Order of two Bloch levels at k = (1/2, 0, 1/2) in a body-centred tetragonal lattice with space group I4̄2m

A particle in the infinite continuum has H = −∇² + V, with

V = −1.5 C₁ + 1.5 C₂ − 1.5 C₃
C₁ = cos x cos z + cos y cos z
C₂ = cos x cos y
C₃ = sin 2x sin y sin z + sin x sin 2y sin z

The coordinates are the phases bᵢ·r of the conventional cell's reciprocal basis, so ∇² = ∂x² + ∂y² + 0.75∂z², with energies in units of ħ²b₁²/2m. Reciprocal vectors G = (h, j, l) have integer entries with h + j + l even, and |G|² = h² + j² + 0.75l².

At Bloch vector k = (1/2, 0, 1/2), sector A is odd under (x, y, z) → (−x, y, −z). Sector B is even under (−x, y, −z). Bound their lowest levels, E_A and E_B, and Δ = E_B − E_A.

Bounds are rounded outwards (lower ones down, upper ones up), and each term in a sum's upper bound is rounded up. Percentages and bounds on Δ come from the printed numbers.

Term by term V ≥ −(1.5×2 + 1.5×1 + 1.5×2) = −7.5, and subdividing the cell proves V ≥ v = −2.39.

Sector A has symmetrized waves of kinetic energy 0.4375, 1.4375, 1.4375, …, of which 15 are needed.

function | kinetic energy t | mean square
f₁ = sin(x/2 + z/2) | 0.4375 | 1/2
f₂ = sin(x/2 − z/2) cos y | 1.4375 | 1/4
f₃ = sin(x/2 − 3z/2) | 1.9375 | 1/2
f₄ = sin(3x/2 − z/2) | 2.4375 | 1/2
f₅ = sin(x/2 + 3z/2) cos y | 2.9375 | 1/4
f₆ = sin(3x/2 + z/2) sin y | 3.4375 | 1/4
f₇ = sin(3x/2 + z/2) cos y | 3.4375 | 1/4
f₈ = sin(3x/2 + 3z/2) | 3.9375 | 1/2
f₉ = sin(x/2 + z/2) sin 2y | 4.4375 | 1/4
f₁₀ = sin(3x/2 − 3z/2) sin y | 4.9375 | 1/4
f₁₁ = sin(x/2 − 3z/2) sin 2y | 5.9375 | 1/4
f₁₂ = sin(3x/2 − z/2) sin 2y | 6.4375 | 1/4
f₁₃ = sin(5x/2 − z/2) sin y | 7.4375 | 1/4
f₁₄ = sin(3x/2 + 3z/2) sin 2y | 7.9375 | 1/4
f₁₅ = sin(5x/2 + 3z/2) sin y | 8.9375 | 1/4

C₁f₁ = −(1/4) f₁ + (1/2) f₂ − (1/4) f₃ + (1/4) f₄ + (1/2) f₅ + (1/4) f₈
C₂f₁ = −(1/2) f₂ + (1/2) f₇
C₃f₁ = (1/4) f₆ + (1/4) f₉ − (1/4) f₁₀ − (1/4) f₁₁ + (1/4) f₁₂ + (1/4) f₁₃ − (1/4) f₁₄ − (1/4) f₁₅
Vf₁ = 0.375 f₁ − 1.5 f₂ + 0.375 f₃ − 0.375 f₄ − 0.75 f₅ − 0.375 f₆ + 0.75 f₇ − 0.375 f₈ − 0.375 f₉ + 0.375 f₁₀ + 0.375 f₁₁ − 0.375 f₁₂ − 0.375 f₁₃ + 0.375 f₁₄ + 0.375 f₁₅

So f₁ has energy θ = 0.4375 + 0.375 = 0.8125, and squared couplings (after normalization) w₂ = 1.5²/2 = 1.125, w₃ = 0.375² = 0.140625, w₄ = 0.375² = 0.140625, w₅ = 0.75²/2 = 0.28125, w₆ = 0.375²/2 = 0.0703125, w₇ = 0.75²/2 = 0.28125, w₈ = 0.375² = 0.140625, w₉ = 0.375²/2 = 0.0703125, w₁₀ = 0.375²/2 = 0.0703125, w₁₁ = 0.375²/2 = 0.0703125, w₁₂ = 0.375²/2 = 0.0703125, w₁₃ = 0.375²/2 = 0.0703125, w₁₄ = 0.375²/2 = 0.0703125 and w₁₅ = 0.375²/2 = 0.0703125. W = V − v is nonnegative with mean 2.765 in f₁, so Cauchy–Schwarz gives W ≥ |Wf₁⟩⟨Wf₁|/⟨f₁, Wf₁⟩ (Aronszajn). This rank-one term lifts the lowest level of −∇² + v from −1.9525 to at least E, for any E between that and the next level, −0.9525, at which Σ w/(t + v − E) ≤ 2.765²/(E + 1.9525) − 2.765. At E = −1.15 the left side is 1.125/0.1975 + 0.140625/0.6975 + 0.140625/1.1975 + 0.28125/1.6975 + 0.3515625/2.1975 + 0.140625/2.6975 + 0.0703125/3.1975 + 0.0703125/3.6975 + 0.0703125/4.6975 + 0.0703125/5.1975 + 0.0703125/6.1975 + 0.0703125/6.6975 + 0.0703125/7.6975 ≤ 5.697 + 0.202 + 0.118 + 0.166 + 0.160 + 0.053 + 0.022 + 0.020 + 0.015 + 0.014 + 0.012 + 0.011 + 0.010 = 6.500 and the right is at least 6.761, so E_A ≥ −1.15. V averages 0.375 in f₂, so f₁ + u f₂ has energy (0.8125 − 1.5 u + 0.90625 u²)/(1 + 0.5 u²), and u = 0.9 gives E_A ≤ 0.14.

Sector B starts at t = 0.4375, 1.4375, 1.4375, …, of which 15 are needed.

function | t | mean square
g₁ = cos(x/2 + z/2) | 0.4375 | 1/2
g₂ = cos(x/2 − z/2) cos y | 1.4375 | 1/4
g₃ = cos(x/2 − 3z/2) | 1.9375 | 1/2
g₄ = cos(3x/2 − z/2) | 2.4375 | 1/2
g₅ = cos(x/2 + 3z/2) cos y | 2.9375 | 1/4
g₆ = cos(3x/2 + z/2) cos y | 3.4375 | 1/4
g₇ = cos(3x/2 + z/2) sin y | 3.4375 | 1/4
g₈ = cos(3x/2 + 3z/2) | 3.9375 | 1/2
g₉ = cos(x/2 + z/2) sin 2y | 4.4375 | 1/4
g₁₀ = cos(3x/2 − 3z/2) sin y | 4.9375 | 1/4
g₁₁ = cos(x/2 − 3z/2) sin 2y | 5.9375 | 1/4
g₁₂ = cos(3x/2 − z/2) sin 2y | 6.4375 | 1/4
g₁₃ = cos(5x/2 − z/2) sin y | 7.4375 | 1/4
g₁₄ = cos(3x/2 + 3z/2) sin 2y | 7.9375 | 1/4
g₁₅ = cos(5x/2 + 3z/2) sin y | 8.9375 | 1/4

C₁g₁ = (1/4) g₁ + (1/2) g₂ + (1/4) g₃ + (1/4) g₄ + (1/2) g₅ + (1/4) g₈
C₂g₁ = (1/2) g₂ + (1/2) g₆
C₃g₁ = −(1/4) g₇ − (1/4) g₉ + (1/4) g₁₀ + (1/4) g₁₁ + (1/4) g₁₂ + (1/4) g₁₃ − (1/4) g₁₄ − (1/4) g₁₅
Vg₁ = −0.375 g₁ − 0.375 g₃ − 0.375 g₄ − 0.75 g₅ + 0.75 g₆ + 0.375 g₇ − 0.375 g₈ + 0.375 g₉ − 0.375 g₁₀ − 0.375 g₁₁ − 0.375 g₁₂ − 0.375 g₁₃ + 0.375 g₁₄ + 0.375 g₁₅

Here θ = 0.4375 − 0.375 = 0.0625, and w₃ = 0.375² = 0.140625, w₄ = 0.375² = 0.140625, w₅ = 0.75²/2 = 0.28125, w₆ = 0.75²/2 = 0.28125, w₇ = 0.375²/2 = 0.0703125, w₈ = 0.375² = 0.140625, w₉ = 0.375²/2 = 0.0703125, w₁₀ = 0.375²/2 = 0.0703125, w₁₁ = 0.375²/2 = 0.0703125, w₁₂ = 0.375²/2 = 0.0703125, w₁₃ = 0.375²/2 = 0.0703125, w₁₄ = 0.375²/2 = 0.0703125 and w₁₅ = 0.375²/2 = 0.0703125. Now W has mean 2.015, and E = −0.96 lies between −1.9525 and −0.9525. The sum is 0.140625/0.5075 + 0.140625/1.0075 + 0.28125/1.5075 + 0.3515625/2.0075 + 0.140625/2.5075 + 0.0703125/3.0075 + 0.0703125/3.5075 + 0.0703125/4.5075 + 0.0703125/5.0075 + 0.0703125/6.0075 + 0.0703125/6.5075 + 0.0703125/7.5075 ≤ 0.278 + 0.140 + 0.187 + 0.176 + 0.057 + 0.024 + 0.021 + 0.016 + 0.015 + 0.012 + 0.011 + 0.010 = 0.947, against 2.015²/0.9925 − 2.015 ≥ 2.075, so E_B ≥ −0.96. V averages 0 in g₅, so g₁ + u g₅ has energy (0.0625 − 0.75 u + 1.46875 u²)/(1 + 0.5 u²), and u = 0.25 gives E_B ≤ −0.03.

So far −1.1 ≤ Δ ≤ 1.12, which leaves the order open. Now let P project on a sector's n functions of least kinetic energy, listed above or not. Ritz's upper bound ignores the rest. Schur's lower bound keeps the couplings to them, but lowers V to −2.39 among them. Aronszajn's lowers W = V + 2.39 ≥ 0 to WP(PWP)⁻¹PW, and also bounds the second level, which Temple's inequality needs.

sector | n | Ritz (upper) | Schur | Aronszajn | Temple | (upper − best lower)/splitting | time
A | 1 | 0.82 | −1.59 | −1.15 | no bound | 784% | 4 ms
A | 3 | 0.14 | −0.72 | −0.50 | no bound | 255% | 5 ms
A | 7 | 0.11 | −0.21 | −0.15 | −1.52 | 103% | 5 ms
A | 19 | 0.003 | −0.039 | −0.036 | −0.222 | 16% | 7 ms
A | 46 | −0.0213 | −0.0262 | −0.0260 | −0.0678 | 1.9% | 16 ms
A | 105 | −0.02503 | −0.02518 | −0.02517 | −0.02758 | 0.056% | 37 ms
A | 234 | −0.02515188 | −0.02515258 | −0.02515257 | −0.02517386 | 0.00027% | 0.1 s
B | 1 | 0.07 | −0.96 | −0.96 | no bound | 410% | 4 ms
B | 3 | 0.07 | −0.97 | −0.73 | no bound | 318% | 4 ms
B | 7 | −0.14 | −0.45 | −0.39 | −1.34 | 99% | 4 ms
B | 19 | −0.241 | −0.294 | −0.290 | −0.617 | 19% | 6 ms
B | 46 | −0.2747 | −0.2770 | −0.2769 | −0.3058 | 0.88% | 12 ms
B | 105 | −0.27642 | −0.27654 | −0.27653 | −0.27904 | 0.044% | 32 ms
B | 234 | −0.27651765 | −0.27651832 | −0.27651832 | −0.27654516 | 0.00027% | 0.1 s

Hence −0.25136644 ≤ Δ ≤ −0.25136508, and B is lower. Among all the levels at this k (uncertified), E_A is band 2 and E_B is band 1.

First-order perturbation theory gives Δ = −0.75. Second order gives 0.8125 − 1.125/1 − 0.140625/1.5 − 0.140625/2 − 0.28125/2.5 − 0.3515625/3 − 0.140625/3.5 − 0.0703125/4 − 0.0703125/4.5 − 0.0703125/5.5 − 0.0703125/6 − 0.0703125/7 − 0.0703125/7.5 − 0.0703125/8.5 ≈ −0.832 for A, which is provably too low, by about 321% of |Δ|. For B it gives 0.0625 − 0.140625/1.5 − 0.140625/2 − 0.28125/2.5 − 0.3515625/3 − 0.140625/3.5 − 0.0703125/4 − 0.0703125/4.5 − 0.0703125/5.5 − 0.0703125/6 − 0.0703125/7 − 0.0703125/7.5 − 0.0703125/8.5 ≈ −0.457, which is provably too low, by about 72% of |Δ|.

Against E_B ≈ −0.277, at n = 7 the Ritz value, −0.146, is 0.131 too high and the Schur bound, −0.441, is 0.164 too low. The omitted part of the state has mean kinetic energy 4.6 and mean potential 0.1 (uncertified), where the bound assumes −2.39. Giving every omitted function the least of their kinetic energies, 3.4375, makes the Schur bound −0.603, which multiplies its error by 2.0. Using the floor −7.5 instead makes the Schur bound −4.238, which multiplies its error by 24.